Three-index conditions on a few orbitals: SbO, (11e, 8o)

The bond length is set to 1.83 Å. H is the Coulomb Hamiltonian of 11 electrons in the 8 natural orbitals of a ²B₂ CASSCF/def2-TZVP (core potential on Sb) solution, with 10 inner orbitals (5 a₁, 1 a₂, 2 b₁, 2 b₂) kept full. This finite model is defined by its integrals in double precision, and its lower bounds say nothing about the continuum.

Orbitals (C2v labels; main atomic weights):
1 (a₁): mainly s (σ); O 2s 85%, Sb 5s 11%
2 (a₁): σ on Sb; Sb 5s 79%
3 (b₂): π; O 2p 78%, Sb 5p 21%
4 (a₁): σ; O 2p 71%, Sb 5p 25%
5 (b₁): π; O 2p 72%, Sb 5p 27%
6 (b₂): π*; Sb 5p 78%, O 2p 21%
7 (b₁): π*; Sb 5p 65%, O 2p 28%
8 (a₁): σ*; Sb 5p 52%, O 2p 19%, non-valence 16%

The determinant Φ with occupations |22222100⟩ and unpaired spins up lies at −314.0805 hartree. E is H's lowest doublet eigenvalue, in millihartree (mEh) from there, and −E will be called the correlation energy. On which orbitals must T1 and T2′ be imposed to mend the DQG lower bound?

Energy bounds are rounded outwards (lower ones down, upper ones up). The gaps and percentages that follow come from the printed numbers.

⟨H⟩ is linear in the one- and two-electron density matrices (the moments), so its minimum under conditions that every state obeys is a lower bound, here certified in interval arithmetic. The minimizing moments are called the optimum. With annihilators a, occupations n = a†a and their total N, ⟨B†B⟩ ≥ 0 for any linear combination B of monomials aa (D), a†a† (Q) or a†a (G). For aaa (T1) or a†aa (T2), the three-electron terms cancel in ⟨B†B + BB†⟩ ≥ 0. T2′ is ⟨B†B + CC†⟩ ≥ 0, where C is of type a†aa and B adds single annihilators to it. With S_z = S = 1/2, the sum rules are ⟨X(N↑ − 6)⟩ = ⟨X(N↓ − 5)⟩ = ⟨XS₊⟩ = 0 for X = 1 or a†a.

Full CI (252 ²B₂ functions) gives a state Ψ with the leading weights |22222100⟩ 0.907, |22220120⟩ 0.030, |22211111⟩ 0.018, |22121210⟩ 0.018, |22202102⟩ 0.0075, |22112201⟩ 0.0072 and occupations 1.998, 1.995, 1.969, 1.953, 1.892, 1.030, 0.113, 0.050. Ψ proves E ≤ −115.797 and is numerically exact, so a lower bound's gap to that is its own slack. DQG gives E ≥ −123.50 in 0.7 s, a gap of 7.703 mEh, or 6.7% of the correlation energy.

Restricted to k orbitals, T1 and T2′ are matrices with one row for each operator, or C(2k,3) + 2k C(2k,2) + 2k rows. The DQG optimum, with (uncertified) occupations 1.997, 1.990, 1.962, 1.947, 1.881, 1.036, 0.130, 0.056, violates them by over 10⁻⁵ on 7 of the 28 pairs, 42 of the 56 triples and 70 of the 70 quadruples of orbitals. An eigenvalue is the least value of a condition's mean square over B with coefficients of norm 1. Each line below adds the conditions on one of the most violated sets to DQG, or on all sets of a size at once, as separate matrices.
orbitals | rows | lowest eigenvalue | E ≥ | DQG gap closed
{2,8} | 32 | −0.00082 | −123.48 | 0.3%
{2,7} | 32 | −0.00027 | −123.49 | 0.1%
{4,7,8} | 116 | −0.0032 | −123.35 | 1.9%
{2,4,7} | 116 | −0.0025 | −123.39 | 1.4%
{2,5,7} | 116 | −0.0019 | −123.41 | 1.2%
{4,5,7,8} | 288 | −0.0045 | −123.15 | 4.5%
{2,4,7,8} | 288 | −0.0037 | −123.06 | 5.7%
{1,4,7,8} | 288 | −0.0034 | −123.27 | 3.0%
{3,4,7,8} | 288 | −0.0032 | −123.32 | 2.3%
all pairs | 896 | – | −123.45 | 0.6%
all triples | 6496 | – | −122.95 | 7.1%

Now grow the best of those quadruples, 2 [σ on Sb], 4 [σ], 7 [π*] and 8 [σ*], by adding each time the orbital that exposes the lowest eigenvalue. The DQG optimum violates T1 on the set. Take B₁ = a₈↓a₈↑a₄↓ and B₂ = a₈↓a₄↓a₂↑ (braces are anticommutators).
rounded mean of | Ψ | DQG
{B₁†, B₁} = n₄↓n₈↑n₈↓ + (1−n₄↓)(1−n₈↑)(1−n₈↓) = 1 − n₄↓ − n₈↑ − n₈↓ + n₄↓n₈↑ + n₄↓n₈↓ + n₈↑n₈↓ | 0.0014 | 0.0015
{B₂†, B₂} = n₂↑n₄↓n₈↓ + (1−n₂↑)(1−n₄↓)(1−n₈↓) | 0.0017 | −0.0001
{B₁†, B₂} = −[n₄↓n₈↓ − (1−n₄↓)(1−n₈↓)]a†₈↑a₂↑ = (1 − n₄↓ − n₈↓)a†₈↑a₂↑ | 0.0000 | −0.0010
The last column's −0.0001 for B₂ is already impossible, and the cross term makes it worse. For B = B₁ + 2B₂, ⟨B†B + BB†⟩ = 0.0015 − 4×0.0001 − 4×0.0010 = −0.0029, against 0.0082 in Ψ.
The DQG optimum violates T2′ on the set. Take B₁ = a†₇↑a₈↓a₄↑ and B₂ = a†₇↓a₈↓a₄↓.
rounded mean of | Ψ | DQG
{B₁†, B₁} = n₄↑(1−n₇↑)n₈↓ + (1−n₄↑)n₇↑(1−n₈↓) = n₇↑ − n₄↑n₇↑ + n₄↑n₈↓ − n₇↑n₈↓ | 0.0107 | 0.0089
{B₂†, B₂} = n₄↓(1−n₇↓)n₈↓ + (1−n₄↓)n₇↓(1−n₈↓) | 0.0029 | 0.0003
{B₁†, B₂} = −[n₈↓ + (1−n₈↓)]a†₄↑a†₇↓a₇↑a₄↓ = −a†₄↑a†₇↓a₇↑a₄↓ | −0.0025 | −0.0059
In the last column the cross term's size exceeds the Cauchy–Schwarz limit √(0.0089×0.0003) = 0.0016. For B = B₁ + 2B₂, ⟨B†B + BB†⟩ = 0.0089 + 4×0.0003 − 4×0.0059 = −0.0135, against 0.0123 in Ψ. With 288 rows on {2,4,7,8} (0.8 s), E ≥ −123.06: 5.7% of the DQG gap is closed.

Adding orbital 1, 3, 5 or 6 would expose an eigenvalue of −0.00081, −0.00091, −0.0038 or −0.00090, so 5 [π] is next. The previous optimum violates T1 on the enlarged set. Take B₁ = a₅↓a₂↓a₂↑ and B₂ = a₇↓a₇↑a₅↓.
rounded mean of | Ψ | optimum
{B₁†, B₁} = n₂↑n₂↓n₅↓ + (1−n₂↑)(1−n₂↓)(1−n₅↓) = 1 − n₂↑ − n₂↓ − n₅↓ + n₂↑n₂↓ + n₂↑n₅↓ + n₂↓n₅↓ | 0.9450 | 0.9432
{B₂†, B₂} = n₅↓n₇↑n₇↓ + (1−n₅↓)(1−n₇↑)(1−n₇↓) | 0.0028 | 0.0008
{B₁†, B₂} = [n₅↓ + (1−n₅↓)]a†₂↑a†₂↓a₇↓a₇↑ = a†₂↑a†₂↓a₇↓a₇↑ | −0.0384 | −0.0492
In the last column the cross term's size exceeds the Cauchy–Schwarz limit √(0.9432×0.0008) = 0.0275. For B = B₁ + 13B₂, ⟨B†B + BB†⟩ = 0.9432 + 169×0.0008 − 26×0.0492 = −0.2008, against 0.4198 in Ψ.
The previous optimum violates T2′ on the enlarged set. Take B₁ = a†₇↑a₅↓a₂↓ and B₂ = a†₂↑a₇↓a₅↓.
rounded mean of | Ψ | optimum
{B₁†, B₁} = n₂↓n₅↓(1−n₇↑) + (1−n₂↓)(1−n₅↓)n₇↑ = n₇↑ + n₂↓n₅↓ − n₂↓n₇↑ − n₅↓n₇↑ | 0.9238 | 0.9180
{B₂†, B₂} = (1−n₂↑)n₅↓n₇↓ + n₂↑(1−n₅↓)(1−n₇↓) | 0.0039 | 0.0023
{B₁†, B₂} = [n₅↓ + (1−n₅↓)]a†₂↑a†₂↓a₇↓a₇↑ = a†₂↑a†₂↓a₇↓a₇↑ | −0.0384 | −0.0492
In the last column the cross term's size exceeds the Cauchy–Schwarz limit √(0.9180×0.0023) = 0.0459. For B = B₁ + 16B₂, ⟨B†B + BB†⟩ = 0.9180 + 256×0.0023 − 32×0.0492 = −0.0676, against 0.6934 in Ψ. With 580 rows on {2,4,5,7,8} (1.1 s), E ≥ −121.96: 20% of the DQG gap is closed.

Adding orbital 1, 3 or 6 would expose an eigenvalue of −0.0018, −0.0010 or −0.00085, so 1 [mainly s (σ)] is next. The previous optimum violates T2′ on the enlarged set. Take B₁ = a†₇↑a₄↓a₁↓, B₂ = a†₅↑a₈↓a₁↓ and B₃ = a†₅↑a₈↓a₄↓.
rounded mean of | Ψ | optimum
{B₁†, B₁} = n₁↓n₄↓(1−n₇↑) + (1−n₁↓)(1−n₄↓)n₇↑ = n₇↑ + n₁↓n₄↓ − n₁↓n₇↑ − n₄↓n₇↑ | 0.92538 | 0.91489
{B₂†, B₂} = n₁↓(1−n₅↑)n₈↓ + (1−n₁↓)n₅↑(1−n₈↓) | 0.00890 | 0.00827
{B₃†, B₃} = n₄↓(1−n₅↑)n₈↓ + (1−n₄↓)n₅↑(1−n₈↓) | 0.00076 | 0.00069
{B₁†, B₂} = [n₁↓ + (1−n₁↓)]a†₄↓a†₅↑a₈↓a₇↑ = a†₄↓a†₅↑a₈↓a₇↑ | 0.07718 | 0.08324
{B₁†, B₃} = −[n₄↓ + (1−n₄↓)]a†₁↓a†₅↑a₈↓a₇↑ = −a†₁↓a†₅↑a₈↓a₇↑ | 0.00265 | 0.00774
{B₂†, B₃} = [(1−n₅↑)n₈↓ − n₅↑(1−n₈↓)]a†₁↓a₄↓ = −(n₅↑ − n₈↓)a†₁↓a₄↓ | 0.00025 | 0.00157
For B = B₁ − 11B₂ + 11B₃, the last column gives ⟨B†B + BB†⟩ = 0.91489 + 121×0.00827 + 121×0.00069 − 22×0.08324 + 22×0.00774 − 242×0.00157 = −0.04189, against 0.39408 in Ψ. With 1,024 rows on {1,2,4,5,7,8} (2.6 s), E ≥ −120.80: 35% of the DQG gap is closed.

Adding orbital 3 or 6 would expose an eigenvalue of −0.0014 or −0.0013, so 3 [π] is next. The previous optimum violates T2′ on the enlarged set. Take B₁ = a†₇↑a₇↓a₄↓, B₂ = a†₃↑a₄↓a₃↓ and B₃ = a†₈↑a₈↓a₄↓.
rounded mean of | Ψ | optimum
{B₁†, B₁} = n₄↓(1−n₇↑)n₇↓ + (1−n₄↓)n₇↑(1−n₇↓) = n₇↑ − n₄↓n₇↑ + n₄↓n₇↓ − n₇↑n₇↓ | 0.01843 | 0.02003
{B₂†, B₂} = (1−n₃↑)n₃↓n₄↓ + n₃↑(1−n₃↓)(1−n₄↓) | 0.00533 | 0.00530
{B₃†, B₃} = n₄↓(1−n₈↑)n₈↓ + (1−n₄↓)n₈↑(1−n₈↓) | 0.00182 | 0.00185
{B₁†, B₂} = −[n₄↓ + (1−n₄↓)]a†₃↑a†₇↓a₇↑a₃↓ = −a†₃↑a†₇↓a₇↑a₃↓ | −0.00231 | −0.00343
{B₁†, B₃} = [n₄↓ + (1−n₄↓)]a†₇↓a†₈↑a₈↓a₇↑ = a†₇↓a†₈↑a₈↓a₇↑ | −0.00371 | −0.00452
{B₂†, B₃} = −[n₄↓ + (1−n₄↓)]a†₃↓a†₈↑a₈↓a₃↑ = −a†₃↓a†₈↑a₈↓a₃↑ | −0.00067 | −0.00138
For B = 2B₁ + 3B₂ + 6B₃, the last column gives ⟨B†B + BB†⟩ = 4×0.02003 + 9×0.00530 + 36×0.00185 − 12×0.00343 − 24×0.00452 − 36×0.00138 = −0.00490, against 0.04633 in Ψ. With 1,652 rows on {1,2,3,4,5,7,8} (3.7 s), E ≥ −120.23: 42% of the DQG gap is closed.

Orbital 6 [π*] comes last. With 2,496 rows on {1,2,3,4,5,6,7,8} (7.4 s), E ≥ −116.586: 90% of the DQG gap is closed, and 0.789 mEh (0.68% of the correlation energy) is left.